Band minimum with Rashba spin–orbit coupling and a Zeeman term, in an oblique lattice with plane group p1

A spin-½ particle in the infinite plane has H = p² + 0.5 p₁σy − 0.5 p₂σx + 0.1 σz + V, where p₁ and p₂ are the components of −i∇ along ∇x and across it (on the side of ∇y), and

V = 0.3 C₁ + 0.1 C₂ − 0.1 C₃
C₁ = cos x
C₂ = sin y
C₃ = cos(x − y)

The coordinates are the phases bᵢ·r of the cell's reciprocal basis, so ∇² = ∂x² + 0.5∂x∂y + 1.5∂y², with energies in units of ħ²b₁²/2m. Reciprocal vectors G = (h, j) have integer entries, and |G|² = h² + 0.5hj + 1.5j². Bound its least energy E₁ over all Bloch vectors. Γ is the point k = 0.

Bounds are rounded outwards (lower ones down, upper ones up), and squared distances are rounded up. Percentages come from the printed numbers.

Term by term V ≥ −(0.3×1 + 0.1×1 + 0.1×1) = −0.5, and subdividing the cell proves V ≥ v = −0.449. First bound E₀, the least energy of p² + V, whose eigenfunction is positive and so fully symmetric.

function | t = p² | mean square
f₁ = 1 | 0 | 1
f₂ = cos x | 1 | 1/2
f₃ = cos y | 1.5 | 1/2
f₄ = sin y | 1.5 | 1/2
f₅ = cos(x − y) | 2 | 1/2
f₆ = sin(x − y) | 2 | 1/2
f₇ = sin(x + y) | 3 | 1/2
f₈ = cos 2x | 4 | 1/2
f₉ = cos(2x − y) | 4.5 | 1/2

C₁f₁ = f₂
C₂f₁ = f₄
C₃f₁ = f₅
Vf₁ = 0.3 f₂ + 0.1 f₄ − 0.1 f₅
C₁f₂ = (1/2) f₁ + (1/2) f₈
C₂f₂ = −(1/2) f₆ + (1/2) f₇
C₃f₂ = (1/2) f₃ + (1/2) f₉
Vf₂ = 0.15 f₁ − 0.05 f₃ − 0.05 f₆ + 0.05 f₇ + 0.15 f₈ − 0.05 f₉

Orthogonal to f₁ and f₂, p² + V ≥ t + v ≥ 1 − 0.449 = 0.551. So E = −0.052 is a lower bound if the Schur complement of p² + V − E on f₁ and f₂ is nonnegative. Each other function lowers that by at most the product of its couplings over t + v − E, which leaves [[a, b], [b, c]], with
a = 0.052 − 0.005/1.103 − 0.005/1.603 ≥ 0.0443
c = 0.526 − 0.00125/1.103 − 0.00125/1.603 − 0.00125/2.603 − 0.01125/3.603 − 0.00125/4.103 ≥ 0.5201
b = 0.15
As a > 0 and ac ≥ b², E₀ ≥ −0.052. From above, f₁ + u f₂ has energy (0.3 u + 0.5 u²)/(1 + 0.5 u²), and u = −0.29 gives E₀ ≤ −0.043. More functions give −0.0493 ≤ E₀ ≤ −0.0492.

Without V the least energy is min [p² − √(0.25 p² + 0.01)] = −0.1025, so E₁ ≥ −0.552. Multiplying the minimizing spinor plane wave by that eigenfunction gives E₁ ≤ E₀ − 0.1025 ≤ −0.151. Completing squares, H = (p₁ + 0.25σy)² + (p₂ − 0.25σx)² − 0.125 + 0.1σz + V. A gauge field, even a matrix one, can't bring the kinetic energy below that of the spinor's modulus, so this diamagnetic inequality gives E₁ ≥ E₀ − 0.125 − 0.1 ≥ −0.275. Or give a share s of p² to the spin terms and the rest to V, and add the two parts' least energies. These rows include the best of s = 0.1, 0.2, …, 0.9:

s | spin part ≥ | lattice part ≥ | E₁ ≥
0.3 | −0.221 | −0.069 | −0.290
0.5 | −0.145 | −0.092 | −0.237
0.7 | −0.118 | −0.134 | −0.252

The zone is a polygon with corners (14/23, −10/23), (9/23, 10/23), (9/23, −13/23), (−9/23, 13/23), (−9/23, −10/23) and (−14/23, 10/23). Keep 78 spinor waves, and use H ≥ p² − 0.5 |p| − 0.549 on the rest, with |p| ≥ |G| − max |k|, in a Schur complement at energy 0.6, to get a lower matrix. Cut the domain into cells, and let μ be the lower matrix's least eigenvalue at k, which is at most the lowest band there. For any point c, μ − |k − c|² is concave in k, so its least value at the corners bounds the whole cell. With rounded entries, eight triangles give E₁ ≥ −0.295:

corners | μ there | c | squared distance to c | least difference
(0, 0), (−9/23, −10/23), (−14/23, 10/23) | −0.161, 0.002, −0.003 | (−0.36, 0) | 0.130, 0.292, 0.292 | −0.295
(0, 0), (−9/23, 13/23), (−14/23, 10/23) | −0.161, 0.002, −0.003 | (−0.19, 0.18) | 0.068, 0.225, 0.220 | −0.229
(5/46, 3/46), (−9/23, 13/23), (0, 0) | −0.162, 0.002, −0.161 | (−0.11, 0.2) | 0.061, 0.228, 0.062 | −0.226
(5/46, 3/46), (9/23, 10/23), (−9/23, 13/23) | −0.162, −0.003, 0.002 | (0, 0.27) | 0.064, 0.227, 0.227 | −0.230
(14/23, −10/23), (−9/23, −10/23), (0, 0) | 0.002, 0.002, −0.161 | (0.07, −0.29) | 0.283, 0.278, 0.121 | −0.282
(14/23, −10/23), (5/46, 3/46), (0, 0) | 0.002, −0.162, −0.161 | (0.22, −0.13) | 0.232, 0.059, 0.060 | −0.230
(14/23, −10/23), (9/23, −13/23), (−9/23, −10/23) | 0.002, −0.003, 0.002 | (0.11, −0.43) | 0.248, 0.088, 0.253 | −0.251
(14/23, −10/23), (9/23, 10/23), (5/46, 3/46) | 0.002, −0.003, −0.162 | (0.45, 0) | 0.275, 0.275, 0.112 | −0.278

Ritz's value at about (−0.014, 0.117), found by the bisection below, gives E₁ ≤ −0.161965. The slack is the distance to the best upper bound, as a share of E₀ − E₁ ≈ 0.113. Now bisect the worst cell repeatedly, each half keeping its parent's bound if that is better. Here the corner values and distances aren't rounded.

method | E₁ ≥ | slack | time
diamagnetic | −0.275 | 100% | –
sharing, s = 0.5 | −0.237 | 66% | –
four triangles | −0.522 | 319% | 25 ms
eight triangles | −0.291 | 114% | 70 ms
30 triangles | −0.186 | 21% | 0.3 s
120 triangles | −0.1641 | 1.9% | 1.4 s
500 triangles | −0.161978 | 0.012% | 5.4 s

So −0.161978 ≤ E₁ ≤ −0.161965. At Γ the band is at least −0.1601, so the minimum isn't there. The spin terms gain between 1.09 and 1.11 times what they do without V. At other couplings:

spin–orbit terms times | E₀ − E₁ | without V | a near-best k
0.5 | [0.102, 0.103] | 0.100 | (0, 0)
1 | [0.112, 0.113] | 0.103 | (−0.01, 0.12)
1.5 | [0.185, 0.188] | 0.158 | (0.31, 0.19)